The saturation field of a Heisenberg magnet on a graph of seven sites and ten bonds

Site i has spin sᵢ and spin vector Sᵢ (ħ = 1). When −BΣᵢ Sᵢᶻ is added, the fully polarized state is a ground state exactly when B ≥ B*. Enclose B* for
  (a) H = S₁·S₂ + S₁·S₃ + S₁·S₄ + S₂·S₅ + S₂·S₆ + S₃·S₄ + S₃·S₆ + S₄·S₅ + S₄·S₆ + S₅·S₇, with all spins 1/2
  (b) H = S₁·S₂ + S₁·S₃ + S₁·S₄ + S₂·S₅ + S₂·S₆ + S₃·S₄ + S₃·S₆ + S₄·S₅ + S₄·S₆ + S₅·S₇, with all spins 1

Bounds are rounded outwards (lower ones down, upper ones up). Percentages come from the rounded numbers as printed.

(a) Put nᵢ = sᵢ − Sᵢᶻ ≥ 0 and let J be the couplings. Counted from the polarized state, the energy is Σ Jnᵢnⱼ + Σ (B − Σⱼ Jsⱼ)nᵢ plus the transverse exchange. With |A|² = A†A, that exchange is the cross part of W/2, where
  W = (1/5)|S₅⁺ + 5S₇⁺|² + (1/70)|5S₂⁺ + 5S₄⁺ + 14S₅⁺|² + (1/3)|3S₁⁺ + S₂⁺ + S₃⁺ + S₄⁺|² + (1/3)|S₂⁺ + S₃⁺ + S₄⁺ + 3S₆⁺|² + (1/21)|−2S₂⁺ + 7S₃⁺ + S₄⁺|² + (13/14)|−S₂⁺ + S₄⁺|² + (6/7)|S₂⁺|².
The rest of W is Σ κᵢSᵢ⁻Sᵢ⁺, and Sᵢ⁻Sᵢ⁺ = nᵢ(2sᵢ + 1 − nᵢ) ≤ 2sᵢnᵢ. Both W and Σ Jnᵢnⱼ are nonnegative and can be dropped. So no number of flips lowers the energy once B ≥ Σⱼ Jsⱼ + κᵢsᵢ at every site:
site | Σⱼ Jsⱼ | κᵢ | field
1 | 3/2 | 3 | 3
2 | 3/2 | 5/14 + 1/3 + 1/3 + 4/21 + 13/14 + 6/7 = 3 | 3
3 | 3/2 | 1/3 + 1/3 + 7/3 = 3 | 3
4 | 2 | 5/14 + 1/3 + 1/3 + 1/21 + 13/14 = 2 | 3
5 | 3/2 | 1/5 + 14/5 = 3 | 3
6 | 3/2 | 3 | 3
7 | 1/2 | 5 | 3
So B* ≤ 3.

One magnon, made by Σ uᵢSᵢ⁻, lowers the energy if B < Σ Jsᵢsⱼ(uᵢ − uⱼ)²/Σ sᵢuᵢ². With u = (−3, 3, 0, 5, −3, −3, 1),
  B* ≥ [(3/4)·6² + (1/2)·3² + (3/4)·8² + (1/4)·5² + (1/4)·4²]/[2·3² + (1/2)·5² + (1/2)·1²] = 359/124 ≥ 2.8951.

Hence 2.8951 ≤ B* ≤ 3, a gap of 3.6% of the lower bound. Numerically (uncertified) B* ≈ 2.9054, so the upper bound has 90% of the slack.

(b) Now
  W = (1/5)|S₅⁺ + 5S₇⁺|² + (1/70)|5S₂⁺ + 5S₄⁺ + 14S₅⁺|² + (1/3)|3S₁⁺ + S₂⁺ + S₃⁺ + S₄⁺|² + (1/3)|S₂⁺ + S₃⁺ + S₄⁺ + 3S₆⁺|² + (1/21)|−2S₂⁺ + 7S₃⁺ + S₄⁺|² + (13/14)|−S₂⁺ + S₄⁺|² + (6/7)|S₂⁺|².
It is enough that B reach these fields:
site | Σⱼ Jsⱼ | κᵢ | field
1 | 3 | 3 | 6
2 | 3 | 5/14 + 1/3 + 1/3 + 4/21 + 13/14 + 6/7 = 3 | 6
3 | 3 | 1/3 + 1/3 + 7/3 = 3 | 6
4 | 4 | 5/14 + 1/3 + 1/3 + 1/21 + 13/14 = 2 | 6
5 | 3 | 1/5 + 14/5 = 3 | 6
6 | 3 | 3 | 6
7 | 1 | 5 | 6
So B* ≤ 6.

With u = (−4, 4, 1, 6, −4, −4, 1),
  B* ≥ [3·8² + 4·5² + 3·10²]/[4·4² + 2·1² + 6²] = 296/51 ≥ 5.8039.

Hence 5.8039 ≤ B* ≤ 6, a gap of 3.4% of the lower bound. Numerically B* ≈ 5.8109, so the upper bound has 96% of the slack.